Bosons at fillings 2/3, 2 and 4 of the lowest Landau level, with V₀ = 1, V₂ = 0.5 and V₆ = 0.2

Spinless bosons on the infinite plane are confined to the lowest Landau level, with ν particles per flux quantum. A pair with relative angular momentum m costs Vₘ, with V₀ = 1, V₂ = 0.5 and V₆ = 0.2, and all others zero. We bound e, the least energy per particle, in this projected model.

Bounds are rounded outwards: lower ones down, and upper ones (the trial states' energies) up. Gaps and percentages come from the printed numbers.

The guiding centres Rⱼ have a structure factor s = ⟨|Σⱼ exp(ik·Rⱼ)|²⟩/N ≥ 0, averaged over angles and without the mean density's peak. Write x = k² and [f] = ∫s f exp(−x/2) dx. A particle has on average aₘ = 2ν − 2(−1)ᵐ + [Lₘ] ≥ 0 partners of relative angular momentum m, with Laguerre's Lₘ(x). The statistics make aₘ = 0 for odd m. With U = L₀ + 0.5L₂ + 0.2L₆ = 17/10 − (11/5)x + (7/4)x² − (2/3)x³ + (1/8)x⁴ − (1/100)x⁵ + (1/3600)x⁶, e = ½ΣVₘaₘ = 1.7ν − 1.7 + [U]/2. Since s ≥ 0, any W ≤ U has [W] ≤ [U]. A certificate is a W whose moment the constraints bound from below. Interval arithmetic proves each inequality for all x > 0.

ν = 2/3.
W = −0.46L₁ + 0.172L₂ − 0.097L₃ + 0.013L₅ + 0.2L₆ = −0.172 − 0.858x + 3.011x²/2 − 4.033x³/6 + 3.065x⁴/24 − 1.213x⁵/120 + 0.2x⁶/720 ≤ U

x | 0.5 | 1 | 2 | 2.9 | 4 | 7 | 10 | 14.5
U | 0.9617 | 0.6986 | 0.6644 | 0.7333 | 1.131 | 8.119 | 15.81 | 2.918
W | −0.3010 | −0.0788 | 0.4943 | 0.7320 | 0.9455 | 6.456 | 13.66 | 2.615

So [W] = 1.832 + 0.344ν + 0.172a₂ + 0.2a₆, and e ≥ −17/30 + 773/750 = 0.464.

ν = 2.
W = −0.4L₁ − 0.11L₃ + 0.17L₆ = −0.34 − 0.29x + 2.22x²/2 − 3.29x³/6 + 2.55x⁴/24 − 1.02x⁵/120 + 0.17x⁶/720 ≤ U

x | 0.5 | 1 | 2.6 | 4 | 7 | 10 | 15
U | 0.962 | 0.699 | 0.703 | 1.131 | 8.119 | 15.81 | 10.89
W | −0.270 | 0.030 | 0.690 | 0.630 | 3.967 | 8.038 | 8.107

So [W] = 1.36 + 0.68ν + 0.17a₆, and e ≥ 1.7 + 1.36 = 3.06.

ν = 4.
W = −0.41L₁ − 0.09L₃ − 0.01L₅ + 0.15L₆ = −0.36 − 0.17x + 1.88x²/2 − 2.81x³/6 + 2.2x⁴/24 − 0.89x⁵/120 + 0.15x⁶/720 ≤ U

x | 0.5 | 1 | 2 | 2.7 | 4 | 7 | 10 | 14.8
U | 0.9617 | 0.6986 | 0.6644 | 0.7112 | 1.131 | 8.119 | 15.81 | 6.986
W | −0.2630 | 0.0261 | 0.5560 | 0.7034 | 0.7520 | 3.822 | 6.940 | 5.791

So [W] = 1.32 + 0.72ν + 0.15a₆, and e ≥ 5.1 + 2.1 = 7.2.

From above, a condensate with one vortex in each cell of area 2π has e = νΣU(G²) exp(−G²/2), over all reciprocal vectors. The triangular lattice's first shells, of six each, have G² = 4π/√3 times 1, 3 and 4, where U = 9.089, 2648 and 33870. The table sums all shells, unrounded, and its rectangular lattice is the best of 93 shapes tried. Laughlin's 1/p state has aₘ = 0 for m < p, so its energy is at most the largest that the constraints then allow.

State | ν = 2/3 | ν = 2 | ν = 4
triangular vortex lattice | 2.37 | 7.10 | 14.20
square vortex lattice | 1.95 | 5.84 | 11.68
rectangular vortex lattice, sides 1 : √3.5 | 1.51 | 4.52 | 9.04
domains of Laughlin's 1/2 and a vortex lattice | 1.72 (lattice at ν = 3/4) | 4.97 (lattice at ν = 9/4) | –

Optimized lower bounds follow, first from the pair constraints up to a given m, and last with one group of them left out.

Constraints | ν = 2/3 | ν = 2 | ν = 4 | Time
m ≤ 6 | 0.46 | 3.11 | 7.25 | 0.04 s
m ≤ 7 | 0.48 | 3.11 | 7.25 | 0.03 s
m ≤ 11 | 0.51 | 3.39 | 7.72 | 0.05 s
m ≤ 15 | 0.52 | 3.40 | 7.74 | 0.07 s
m ≤ 19 | 0.52 | 3.41 | 7.75 | 0.09 s
m ≤ 19 without the statistics' zeros | 0 | 1.69 | 5.09 | –
m ≤ 19 without aₘ ≥ 0 | 0.16 | 3.01 | 7.29 | –

With gaps relative to the best trial energy:
At ν = 2/3, 0.52 ≤ e ≤ 1.51 (66%).
At ν = 2, 3.41 ≤ e ≤ 4.52 (25%).
At ν = 4, 7.75 ≤ e ≤ 9.04 (14%).

The first amplitudes at the relaxations' optima are uncertified, and 0 means under 0.0005.

m | 0 | 2 | 4 | 6
ν = 2/3: aₘ with pair constraints | 0.83 | 0.45 | 8.35 | 0
in the best trial state | 1.84 | 2.09 | 4.95 | 0.61
ν = 2: aₘ with pair constraints | 4.49 | 4.68 | 18.67 | 0
in the best trial state | 5.53 | 6.28 | 14.85 | 1.82
ν = 4: aₘ with pair constraints | 9.95 | 11.12 | 33.93 | 0
in the best trial state | 11.07 | 12.56 | 29.69 | 3.65